Anisotropic Rabi model with a Kerr term: lowest level of a sector

A doublet (σz = ±1, σ₊ = σ₋† = |↑⟩⟨↓|) couples to an untruncated oscillator a. In units of a's quantum,
H = a†a + 2.5σz + 0.1a†²a² + (aσ₊ + a†σ₋) + 0.4(a†σ₊ + aσ₋).
Enclose the lowest energy E among the states that H connects to |0,↓⟩ (no quanta).

Bounds are rounded outwards (lower ones down, upper ones up). Gaps, misses and percentage errors come from the printed numbers.

aσ₊ annihilates |0,↓⟩, and a†σ₊ and a†σ₋ alternately generate |0,↓⟩, |1,↑⟩, |2,↓⟩, |3,↑⟩, |4,↓⟩, …. In this chain d(n) = ⟨n|H|n⟩ and β(n) = ⟨n−1|H|n⟩², counting sites from 0.
|2j,↓⟩: d(2j) = 2j − 2.5 + 0.1(2j)(2j−1) = 0.4j² + 1.8j − 2.5, β(2j) = 2j.
|2j+1,↑⟩: d(2j+1) = (2j+1) + 2.5 + 0.1(2j+1)(2j) = 0.4j² + 2.2j + 3.5, β(2j+1) = 0.16(2j+1).
Thus d = −2.5, 3.5, −0.3, 6.1, 2.7, 9.5, 6.5, 13.7, … and β = 0, 0.16, 2, 0.48, 4, 0.8, 6, 1.12, ….

For any weight q > 0, a link can lower the energy by at most qψ(n)² + (β/q)ψ(n−1)², by a completed square. So H ≥ diag R, with R(n) = d(n) − q(n) − β(n+1)/q(n+1) and q(0) = 0. The weights q(2j) = 2j and q(2j+1) = 2(2j+1) give
R(2j) = 0.4j² + 1.8j − 2.5 − 2j − 0.08 = 0.4j² − 0.2j − 2.58,
R(2j+1) = 0.4j² + 2.2j + 3.5 − 2(2j+1) − 1 = 0.4j² − 1.8j + 0.5.
So R = −2.58, 0.5, −2.38, −0.9, −1.38, … and E ≥ R(0) = −2.58.

Now keep sites 0 to 3 exact. For the tail, q(2j) = 2j and q(2j+1) = 2j+1 give
R(2j) = 0.4j² + 1.8j − 2.5 − 2j − 0.16 = 0.4j² − 0.2j − 2.66,
R(2j+1) = 0.4j² + 2.2j + 3.5 − (2j+1) − 1 = 0.4j² + 0.2j + 1.5.
Beyond site 3, R(n) ≥ R(4) = −1.46 ≥ x = −2.5315, so there the pivots of H − x, eliminated inwards by p(n) = d(n) − x − β(n+1)/p(n+1), are at least q(n). From q(4) = 4, rounding down:
p(3): 8.6315 − 4/4 → 7.6315
p(2): 2.2315 − 0.48/7.6315 → 2.1686
p(1): 6.0315 − 2/2.1686 → 5.1092
p(0): 0.0315 − 0.16/5.1092 → 0.0001
All are positive, so E ≥ −2.5315. The state ψ = (100, −8, 5) has Σψ² = 10089 and Σdψ² = −25000 + 224 − 7.5 = −24783.5, and the links subtract 2(800√0.16 + 40√2) ≥ 753.1, so ⟨H⟩ ≤ (−24783.5 − 753.1)/10089 ≤ −2.5311.

The coupling lowers the level by S = d(0) − E ≈ 0.0313. Each row is a separate certificate, whose pivots keep more digits than the worked ones.
last site kept | lower (pivots) | upper (chain cut there) | gap/S | time
1 | −2.5318 | −2.5265 | 0.17 | 3 ms
2 | −2.53159 | −2.53116 | 0.014 | 3 ms
3 | −2.531318 | −2.531298 | 6.4e-4 | 3 ms
4 | −2.53131300 | −2.53131250 | 1.6e-5 | 3 ms
5 | −2.531312724 | −2.531312705 | 6.1e-7 | 5 ms

The bound −2.58 misses by 156% of S, of which 40% is ⟨R⟩ − R(0) and 60% the dropped squares. Uncertified, ⟨a†a⟩ ≈ 0.0113 and ⟨σz⟩ ≈ −0.988.

Second-order perturbation theory about site 0 gives −2.5 − 0.16/6 ≈ −2.5267, which is too high by 15% of S. Fourth order adds (0.16/6²)(0.16/6 − 2/2.2) ≈ −0.0039, and the sum, −2.5306, is too high by 2.3% of S. Without the odd links (rotating-wave approximation) the lowest level is the unpaired |0,↓⟩, at −2.5, which is too high by 100% of S.

With the couplings scaled by λ, new round weights, and the miss and S taken from each row's upper bound:
λ | bound from the least R | E | its miss/S
0.25 | −2.50500 | [−2.50169, −2.50168] | 198%
0.5 | −2.52000 | [−2.50693, −2.50692] | 189%
1.5 | −2.7250 | [−2.5905, −2.5904] | 149%
2 | −2.900 | [−2.758, −2.757] | 56%
3 | −4.400 | [−4.072, −4.071] | 21%